Cutting an 11-site piece of the triangular lattice into fragments: lower bounds in the attractive Hubbard model

The sites, with one orbital each, lie on a triangular grid:

   1
 2   3   4   5
           6   7
     8   9
      10  11

The 15 nearest-neighbour bonds are 1–2–…–7, 8–9–10–11, 1–3, 4–6, 5–7, 6–9, 8–10 and 9–11. The Hamiltonian is H = −t Σ hᵢⱼ + U Σ nᵢ↑nᵢ↓, where hᵢⱼ = Σσ (c†ᵢσ cⱼσ + h.c.) hops along a bond. Here t = 1 and U = −2, so energies are in units of t.

We bound E₀, the lowest energy of this finite lattice model with 13 electrons, using interacting pieces of at most five sites.

Bounds are rounded outwards (lower ones down, upper ones up, after a tiny safety margin that can shift even round values). Gaps and percentages come from the printed numbers.

From above, the best determinant found gives −21.259 and a Lanczos vector of spin 1/2 over 152,460 determinants gives E₀ ≤ −21.835, with a hopping energy of −12.5. For a lower bound, put xᵢ = nᵢ − 1 and qᵢ = xᵢ²/2. Since Σxᵢ = 2, the on-site terms equal −2Σqᵢ − 2, and any multiple μ(Σxᵢ − 2) can be subtracted. If H is cut into pieces, E₀ is at least the sum of their lowest eigenvalues, each taken over all electron numbers N and spins S (Anderson's bound).

Start with the bonds. Each term is shared equally among those of the 15 pieces that contain it. Here μ = 1.8, which leaves a constant of 1.6. Like pieces share a row.

piece | how many | N, S | energy ≥
−h₁₂ − (q₁ + q₂) − 0.9(x₁ + x₂) | 1 | 4, 0 | −2.801
−h₁₃ − q₁ − (2/3)q₃ − 0.9x₁ − 0.6x₃ | 5 | 2, 0 | −2.493
−h₃₄ − (2/3)(q₃ + q₄) − 0.6(x₃ + x₄) | 2 | 2, 0 | −2.361
−h₄₆ − (2/3)q₄ − 0.5q₆ − 0.6x₄ − 0.45x₆ | 3 | 2, 0 | −2.321
−h₆₇ − 0.5q₆ − q₇ − 0.45x₆ − 0.9x₇ | 3 | 2, 0 | −2.480
−h₆₉ − 0.5(q₆ + q₉) − 0.45(x₆ + x₉) | 1 | 2, 0 | −2.266

So E₀ ≥ 1.6 − 2.801 − 5×2.493 − 2×2.361 − 3×2.321 − 3×2.480 − 2.266 = −35.057. The pieces' ground states disagree: ⟨q₁⟩ is 0.308 in {1, 3} but 0.500 in {1, 2} (the symmetry-averaged trial state has 0.338). Moving a little of a term to the piece where it contributes the higher energy raises the sum.

The next table tunes the shares, then adds a free-electron piece that spans the whole graph (its minimum is −Σ|one-electron levels|), and then lets overlapping pieces trade terms Sᵢ·Sⱼ, xᵢxⱼ and longer hops that cancel in the sum. Each entry has its own tuned μ. A piece that lies inside a larger one is dropped.

pieces | how many | sites in each | equal | tuned | free piece | trades | gap/hopping energy | seconds
bonds | 15 | 2 | −34.95 | −34.25 | −25.10 | −25.10 | 26% | 1.8
stars (a site and its neighbours) | 4 | 4–5 | −24.47 | −22.98 | −22.88 | −22.64 | 6.4% | 2.3
connected triples | 19 | 3 | −29.75 | −24.48 | −23.78 | −23.61 | 14% | 4.4
connected sets of four | 26 | 4 | −29.33 | −23.25 | −23.08 | −22.79 | 7.6% | 13

For the stars, the three steps remove 57%, 4% and 9% of the equal shares' gap.

Here is a whole certificate on the stars, with the shares from the column “free piece” rounded. Here μ = 0.7, which leaves a constant of −0.6. A piece's slack is its mean in the trial state less its bound.

piece | copies | N, S | energy ≥ | slack
−0.9h₁₂ − 0.85(h₁₃ + h₂₃) − 0.25h₃₄ − 2(q₁ + q₂) − 1.75q₃ + 0.25q₄ − 0.6(x₁ + x₂ + x₃) − 0.05x₄ | 1 | 4, 0 | −4.771 | 0.208
−0.35h₃₄ − 0.3h₄₅ − 0.25h₄₆ − 0.05h₅₆ − 0.25q₃ − 2q₄ + 0.05x₃ − 0.15x₄ − 0.05x₅ | 1 | 4, 0 | −1.816 | 0.237
−0.3h₄₅ − 0.35(h₄₆ + h₆₉) − 0.65h₅₆ − 0.85h₅₇ − 0.75h₆₇ − 0.25q₄ − 2(q₅ + q₇) − 2.4q₆ + 0.35q₉ − 0.05x₄ − 0.45x₅ − 0.4x₆ − 0.55x₇ | 1 | 6, 0 | −5.253 | 0.403
−0.3h₆₉ − 0.85(h₈₉ + h₉,₁₀ + h₉,₁₁) − 0.95(h₈,₁₀ + h₁₀,₁₁) + 0.4q₆ − 2(q₈ + q₁₀ + q₁₁) − 2.35q₉ − 0.05x₆ − 0.65(x₈ + x₉ + x₁₀ + x₁₁) | 1 | 6, 0 | −7.369 | 0.089
−0.1h₁₂ − 0.15(h₁₃ + h₂₃ + h₅₇ + h₈₉ + h₉,₁₀ + h₉,₁₁) − 0.4(h₃₄ + h₄₅ + h₄₆) − 0.3h₅₆ − 0.25h₆₇ − 0.35h₆₉ − 0.05(h₈,₁₀ + h₁₀,₁₁) − 0.1(x₁ + x₂) − 0.15(x₃ + x₇) − 0.45x₄ − 0.2x₅ − 0.25x₆ − 0.05(x₈ + x₉ + x₁₀ + x₁₁) | 1 | free | −3.130 | 0.167

So E₀ ≥ −0.6 − 4.771 − 1.816 − 5.253 − 7.369 − 3.130 = −22.939. The slacks add up to 1.104, which is this certificate's gap, and 37% of that lies in the piece on {4, 5, 6, 7, 9}. The best entry in the table of all the cuts gives −22.64 ≤ E₀ ≤ −21.835.